A spin-1 Coulomb problem with Rashba coupling

In effective atomic units, H = ½p² + 1.5(S_xp_y − S_yp_x) − 1/r, with spin-1 matrices S. Enclose E, the lowest level with J_z = L_z + S_z = 2 and odd parity in z, in the 3D continuum.

Bounds are rounded outwards (lower ones down, upper ones up). Gaps and percentages come from the printed numbers.

Without the attraction, H₀ has the lowest band ½p² − √((1.5p_y)² + (1.5p_x)²). Its minimum is at |p| = 1.5, where the energy is E₀ = −1.5²/2 = −1.125.

Absorbing the coupling into a matrix gauge field costs at most (2.25 + 2.25)/2, so the diamagnetic inequality in z > 0 gives E ≥ −0.125 − 2.25 = −2.375. Giving 0.09p² to the attraction puts its lowest level in this sector, n = 3, at −(1/18)/0.18. Then the band of H₀ − 0.09p² starts at −1.5²/1.64 = −225/164. Together, E ≥ −1.6806. From above, the trial function r² e^(−λr) with nℓ, m, spin = 3d, 1, +1 has ⟨H⟩ = 0.5λ² − (1/3)λ, and λ = 0.33 gives E ≤ −0.0555.

To prove E ≥ ε, show that H − ε has no negative eigenvalue. For a share t of the kinetic energy, write H − ε = [t(p² + λ²)/2 − 1/r] + W. The bracket is diagonal in the Sturmians, which are Coulomb functions with the common exponent λ and ⟨1/r⟩ = 1. Its entries are tλn − 1, with n = radial nodes + ℓ + 1, so only the first few are negative. If W ≥ 0, then W ≥ WP(PWP)⁻¹PW for any projector P (Aronszajn), and with P on a few Sturmians that leaves a finite matrix. For one function φ, with w = ⟨s, Wφ⟩ on each Sturmian s, the determinant changes sign, so that one negative eigenvalue is lifted, if ⟨φ, Wφ⟩ + Σw²/(tλn − 1) < 0. Sturmians left out of a table have w = 0.

Take t = 0.15, λ = 1.8 and ε = −1.57. Then the band of H₀ − 0.075p² starts at −1.5²/1.7 = −45/34. That is at least ε + tλ²/2 = −1.327, so W ≥ 0. For the single Sturmian φ with nℓ, m, spin = 3d, 1, +1,
  Wφ = [4.59/r − 0.05 + 1.5(S_xp_y − S_yp_x)]φ.
The table has each operator's element between s and φ at λ = 1. By scaling, w is their sum with the weights −0.05/1.8 ≈ −0.027778 and 1.5, plus 4.59 for s = φ.
s (nℓ, m, spin) | overlap | S_xp_y − S_yp_x | w | tλn − 1 | w²/(tλn − 1)
3d, 1, +1 | 3 | 0 | 4.507 | −0.19 | −106.9
4d, 1, +1 | −√6/2 | 0 | 0.03402 | 0.08 | 0.014
4f, 2, 0 | 0 | −√3 | −2.598 | 0.08 | 84.37
The last column and ⟨φ, Wφ⟩ = 4.507 add up to −18 < 0. That lifts the bracket's only negative entry, so E ≥ −1.57.

Now P takes all Sturmians with n ≤ N. The upper bound is Rayleigh–Ritz's in the same shells, with its own λ, and both are checked in interval arithmetic.
N | functions | λ | t | lower | upper | gap/binding | seconds, given λ
3 | 1 | 1.8 | 0.15 | −1.57 | 0.0 | 9.9 | 0.007
4 | 3 | 1.6 | 0.15 | −1.52 | −0.54 | 6.2 | 0.008
5 | 7 | 1.6 | 0.122 | −1.46 | −0.99 | 3.0 | 0.009
7 | 19 | 1.6 | 0.097 | −1.381 | −1.183 | 1.2 | 0.008
9 | 37 | 1.6 | 0.082 | −1.337 | −1.245 | 0.58 | 0.01
12 | 75 | 1.6 | 0.07 | −1.301 | −1.2737 | 0.17 | 0.01
16 | 147 | 1.6 | 0.064 | −1.2862 | −1.2822 | 0.025 | 0.03
22 | 300 | 1.6 | 0.063 | −1.283718 | −1.283582 | 8.6e-4 | 0.1
30 | 588 | 1.6 | 0.063 | −1.2836404 | −1.2836393 | 6.9e-6 | 0.4
The binding energy obeys 0.1586393 ≤ E₀ − E ≤ 0.1586404, and relative gaps use its lower end. The earlier lower bounds fall short of the best upper one by 688% (diamagnetic inequality), 250% (shared kinetic energy) and 181% (one-function projection).

Perturbation theory from −1/18 adds −2.25 (ℓ = 3) at second order. Its total, −2.31, is below the best lower bound by 647% of the binding energy.

Keeping only the lowest angular momenta, at N = 22 and the same λ, with t searched afresh:
max ℓ | its weight in ψ at N = 30 (uncertified) | lower | upper
2 | 0.0624 | −1.58 | 0.0
3 | 0.1704 | −1.52 | −0.56
4 | 0.1870 | −1.45 | −1.04
5 | 0.1609 | −1.41 | −1.13
6 | 0.1339 | −1.376 | −1.203

The best Ritz function's moments (uncertified), with the first trial's in brackets, are ⟨1/r⟩ ≈ 0.266 (0.110), ⟨r⟩ ≈ 4.45 (10.6), ⟨S_xp_y − S_yp_x⟩ ≈ −1.53 (0) and ⟨S_z⟩ ≈ 0.0117 (1.00).

Other levels, bounded the same way:
sector | level | lower | upper | level − E ≥ | ≤
J_z = 0, even in z | 1 | −1.96528 | −1.96527 | −0.68165 | −0.68162
J_z = 1, even in z | 1 | −1.77910 | −1.77909 | −0.49547 | −0.49544
J_z = 2, even in z | 1 | −1.50571 | −1.50568 | −0.22208 | −0.22203

The sector's lowest level of H + g(S_xp_y − S_yp_x) is concave in g, and its slope is the mean ⟨S_xp_y − S_yp_x⟩. So the chords between lower bounds at ±g and E ≤ −1.2836393 enclose that mean.
g | lower at g | lower at −g | mean ≥ | ≤
0.4 | −1.9754660 | −0.7472249 | −1.73 | −1.34
0.04 | −1.3457955 | −1.2230403 | −1.554 | −1.514
0.005 | −1.2913247 | −1.2759804 | −1.5371 | −1.5317